Weighted clusters for the spin-1/2 Heisenberg model on the sodalite net

Spins 1/2 sit on the infinite sodalite net (the edges of packed truncated octahedra). Its 3D cell has six sites (A1 to A6), and A5(0,0,−1) is A5 shifted by (0,0,−1) cells. Each cell's twelve bonds are equivalent, with J = 1: A1–A2, A1–A3, A1–A4, A1–A5(0,0,−1), A2–A3(−1,0,0), A2–A5, A2–A6, A3–A4(0,−1,0), A3–A6(0,−1,−1), A4–A5(1,1,0), A4–A6, A5–A6(0,−1,0).
H = Σ J Sᵢ·Sⱼ counts each bond once, with ħ = 1. Bound the ground-state energy per site, e.

Bounds are rounded outwards (lower ones down, upper ones up), and a tiny safety margin can shift even round values. Unless stated otherwise, gaps and percentages come from the printed numbers.

Let c be the mean of ⟨S·S⟩ over the bonds. Then e = 2c. Adding angular momenta shows 4c ≥ −3/2 on a four-arm star (A1, A2, A3, A4, A5(0,0,−1)). Multiplying by 0.5 gives e ≥ −0.7500.

Any state bounds e from above. These repeat a unit along the given cell vectors, perhaps with commuting or disjoint gates on top, so that interval arithmetic can evaluate them on the infinite lattice.
optimized unit | repeated by | e ≤
twelve unentangled spins | (1,1,0) (1,0,1) (0,1,1) | −0.5 + 10⁻⁶
twelve spins with 24 commuting gates exp(−iθSᶻSᶻ), one a bond, in local axes | (1,1,0) (1,0,1) (0,1,1) | −0.6394
one 12-site cluster | (1,1,0) (1,0,1) (0,1,1) | −0.6021
one 12-site cluster joined by three 4-site gates | (1,1,0) (1,0,1) (0,1,1) | −0.6549

For Anderson's cluster bound, spread one cell's total coupling, 12 for c, over the matching terms in a cluster, to make an operator W. Averaged over its symmetry copies, ⟨W⟩ = 6e in the ground state, so e ≥ λ/6 for its lowest eigenvalue λ. The weights can be tuned, and other terms added with weights that cancel over equivalent places, since neither changes that average. These are six of 44 clusters tried with tuned weights, each the best trade-off of bound and simplicity in its size range, except V, picked as a weaker contrast:
I, A1 with its four neighbours: A1, A2, A3, A4, A5(0,0,−1)
II, a square with four of its eight neighbours: A1, A2, A6, A4, A3, A5(0,1,0), A5(0,0,−1), A3(0,1,1)
III, a square with six of its eight neighbours and one further site: A1, A2, A6, A4, A3(0,1,0), A5(1,1,0), A2(1,1,0), A3, A5(0,1,0), A5(0,0,−1), A3(0,1,1)
IV, A1 with its four neighbours and eight further sites: A1, A2, A4, A3, A5(0,0,−1), A6(0,−1,−1), A6, A2(1,0,0), A2(0,0,−1), A3(0,1,0), A5(1,1,0), A4(0,−1,0), A4(−1,−1,−1)
V, A1 with its four neighbours and eight further sites: A1, A2, A3, A4, A5(0,0,−1), A5, A2(1,0,0), A2(0,0,−1), A3(−1,0,0), A3(0,1,0), A4(0,−1,0), A5(1,1,0), A4(−1,−1,−1)
VI, A1 with its four neighbours and ten further sites: A1, A2, A3, A4, A5(0,0,−1), A6, A6(0,−1,−1), A5, A2(1,0,0), A2(0,0,−1), A3(−1,0,0), A3(0,1,0), A4(0,−1,0), A5(1,1,0), A4(−1,−1,−1)

The table has certified lower bounds on e, with the number of free weights in brackets. The gap is from a row's best bound to the best trial state's energy, relative to that energy's magnitude, 0.6549.
cluster | sites | bonds | equal weights | tuned weights | added pair terms | added four-site terms | gap | seconds
I | 5 | 4 | −0.7501 | none free | none free | none free | 15% | <0.1
II | 8 | 8 | −0.7392 | −0.7381 (1) | −0.7164 (3) | −0.7160 (5) | 9.3% | 0.5
III | 11 | 12 | −0.7784 | −0.7247 (4) | −0.7087 (12) | −0.7072 (87) | 8.0% | 6
IV | 13 | 14 | −0.7474 | −0.7126 (8) | −0.6888 (35) | not run | 5.2% | 3
V | 13 | 12 | −0.8003 | −0.7285 (1) | −0.7137 (4) | −0.7125 (13) | 8.8% | 2
VI | 15 | 16 | −0.7268 | −0.7034 (2) | −0.6873 (9) | not run | 4.9% | 11
On VI, tuned weights close 33% of the gap from −0.7268 and added pair terms 22%. The 11 sites of III beat the 13 of V by 0.0053.

Number the sites of VI from 1 to 15. Each row's terms share its weight evenly.
for | terms | equal weight | mean in a ground state of that W | tuned weight
c | 1–2, 1–3, 1–4, 1–5 | 3 | −0.291 | 6.4
c | 2–6, 3–7, 4–6, 5–7 | 3 | −0.352 | 1.8
c | 2–8, 2–11, 3–9, 3–13, 4–12, 4–14, 5–10, 5–15 | 6 | −0.405 | 3.8
Equal weights let c be −0.405 on 2–8 but −0.291 on the equivalent 1–2. Tuning gives these two terms the weights 0.48 and 1.6, and both means become −0.352 in a mixture of the tuned W's lowest states. For total Sᶻ = 3/2, 5/2, 7/2, 9/2, 11/2, W's lowest levels are −4.2203, −4.2203, −4.2203, −3.3333, −2.3187, and no other sector goes below the least of them. With these rounded weights, interval Cholesky factorization proves W ≥ −4.2203, so e ≥ −0.7034.

That optimum still tells apart operators that the lattice makes equivalent. Added terms equalize the sets (a), (b) and (c) in turn, each the best of up to four tried, using six of the seven further free weights.
set | added terms | mean just before its turn | weight
(a) | S·S on 1–8, 1–9, 1–10, 1–11, 1–12, 1–13, 1–14, 1–15 | 0.188 | −1.21
(a) | S·S on 2–3, 2–5, 3–4, 4–5 | 0.197 | −0.66
(a) | S·S on 6–8, 6–11, 6–12, 6–14, 7–9, 7–10, 7–13, 7–15 | 0.239 | 1.77
(a) | S·S on 8–13, 9–14, 10–12, 11–15 | 0.230 | 0.1
(b) | S·S on 1–6, 1–7 | 0.213 | −0.92
(b) | S·S on 2–4, 3–5 | 0.215 | 0.02
(b) | S·S on 8–11, 9–13, 10–15, 12–14 | 0.250 | 0.9
(c) | S·S on 2–7, 3–6, 4–7, 5–6 | −0.207 | −0.32
(c) | S·S on 2–12, 2–14, 3–10, 3–15, 4–8, 4–11, 5–9, 5–13 | −0.202 | 0.32
The three earlier weights are now 5.94, 1.86, 4.2. With this rounding, W ≥ −4.1239, so e ≥ −0.6874, a gain of 0.016. With unrounded weights, the three steps bring 73%, 26% and 1% of the gain. The table's −0.6873 comes from a separate certificate, with all nine free weights tuned to seven decimals.

The best lower bound is the table's entry for VI with added pair terms, whose certificate isn't printed. So −0.6873 ≤ e ≤ −0.6549, which is 0.1549 to 0.1873 below the unentangled state's −0.5. Quantum Monte Carlo on 1296 sites at temperature 1/40 gives an uncertified −0.6604 ± 0.0001, 83% of the way from the lower bound to the upper.